Closed-walk bounds for the Γ-matrix Kitaev model on a four-coordinated tetragonal net, K = (3, 1)

Spins 3/2, each with five anticommuting Hermitian matrices Γ that square to 1, sit on an infinite four-coordinated tetragonal net. Its 3D cell has four sites (A1 to A4), and A4(0,0,−1) is A4 shifted by (0,0,−1) cells. Each cell's eight bonds form two symmetry classes:
class 1, K₁ = 3: A1–A2, A1–A3, A2–A4(0,0,−1), A3–A4 (making chains)
class 2, K₂ = 1: A1–A4(1,0,0), A1–A4(1,0,−1), A2–A3(0,1,0), A2–A3(0,1,−1) (making chains)
A site uses a different Γ for each of its bonds in H = Σ K ΓᵢΓⱼ. Bound the ground-state energy per site, e, without assuming a flux sector.

Bounds are rounded outwards (lower ones down, upper ones up). Gaps come from the printed bounds.

Kitaev's mapping turns H into free Majorana fermions with conserved bond signs uᵢⱼ = −uⱼᵢ = ±1. For the best signs, e = −⟨|ε|⟩/2, averaged over the eigenvalues ε of Mᵢⱼ = iKuᵢⱼ. Row sums show |ε| ≤ 8. The moments μₙ = ⟨εⁿ⟩ count closed walks, and odd loops cancel against their reverses. Let w₁, w₂, w₃, w₄ be the mean product of iu around these loops, from −1 (π flux) to 1:
w₁: A1–A2–A3(0,1,0)–A2(0,0,1)–A4–A3, four hexagons a cell
w₂: A1–A2–A3(0,1,0)–A2(0,0,1)–A1(0,0,1)–A4(1,0,0), four hexagons a cell
w₃: A1–A2–A3(0,1,0)–A1(0,1,0)–A4(1,1,0)–A3(1,1,0)–A2(1,0,1)–A4(1,0,0), four octagons a cell
w₄: A1–A2–A3(0,1,0)–A2(0,0,1)–A1(0,0,1)–A3(0,0,1)–A2(0,−1,1)–A3, four octagons a cell
With ΣK² = 20 at A1,
  μ₂ = 20
  μ₄ = 636
  μ₆ = 23240 + 972w₁ + 108w₂
  μ₈ = 912364 + 106272w₁ + 14112w₂ + 1296w₃ + 1296w₄
  μ₁₀ = 37467000 + 8014140w₁ + 1221660w₂ + 194400w₃ + 194400w₄ + 312840v
where −1 ≤ v ≤ 1 averages the 104 further loops a cell that 10 steps can trace.

Cauchy–Schwarz gives e ≥ −√μ₂/2 ≥ −2.2361. An even polynomial that touches t = |ε| from above at 3 and 6 uses more:
  32076 + 6075t² − 108t⁴ + t⁶ − 26244t = (t − 3)²(t − 6)²(99 + 18t + t²) ≥ 0.
Averaging gives 26244⟨|ε|⟩ ≤ 108128 + 972w₁ + 108w₂, which is at most 109208, at w₁ = 1 and w₂ = 1. So e ≥ −13651/6561 > −2.0807.

For a trial sector, take u = 1 along each bond as listed. Then w₁ = 1, w₂ = 1, w₃ = 1 and w₄ = 1, and this sector has μ₄ = 636 and μ₆ = 24320. Hölder's inequality gives e ≤ −√(μ₂³/μ₄)/2 ≤ −1.7733, and polynomials under |ε| of degree 8, 12 and 32 give −1.9300, −1.9781 and −2.0175. An uncertified band sum is −2.0237.

Any even polynomial above |ε| on [0, 8] bounds e from below once every loop is given its worst flux. A linear program picks one of each degree, and Sturm's theorem checks it. The last two columns describe the uncertified optimum, and like the gap they use the loop relations.
degree | loop types | e ≥ | with loop relations | relative gap to −2.0175 | touches at t | w₁, w₂, w₃, w₄
2 | 0 | −2.2361 | −2.2361 | 11% | 4.5 | –
4 | 0 | −2.1397 | −2.1397 | 6.1% | 3.8, 8.0 | –
6 | 2 | −2.0778 | −2.0778 | 3.0% | 2.9, 6.4 | 1, 1
8 | 4 | −2.0624 | −2.0615 | 2.2% | 2.6, 5.9, 8.0 | 1, 1, −1, 1
10 | 22 | −2.0492 | −2.0474 | 1.5% | 2.1, 5.1, 7.1 | 1, 1, 1, 1
12 | 76 | −2.0473 | −2.0418 | 1.2% | 1.9, 4.7, 6.7, 8.0 | 1, 1, 1, 1
Two loops of type 1 merge into one of type 4, whose sign is their product. That relation requires 2w₁ − w₄ ≤ 1. Without the relations, the optimum at degree 8 has w₁ = 1 and w₄ = −1, which makes the left side 3.

The best lower bound is the table's entry for degree 12 with loop relations, from a separate polynomial that isn't printed. So −2.0418 ≤ e ≤ −2.0175. At degree 12 with the loop relations, w₁ ≤ −0.36 would force e ≥ −2.0173, so over 32% of those hexagons have zero flux. The 0.0243 between the bounds is too wide for this energy argument to fix the sign of w₁, w₂ or w₃. Only w₁, w₂ and w₃ were tested in this way.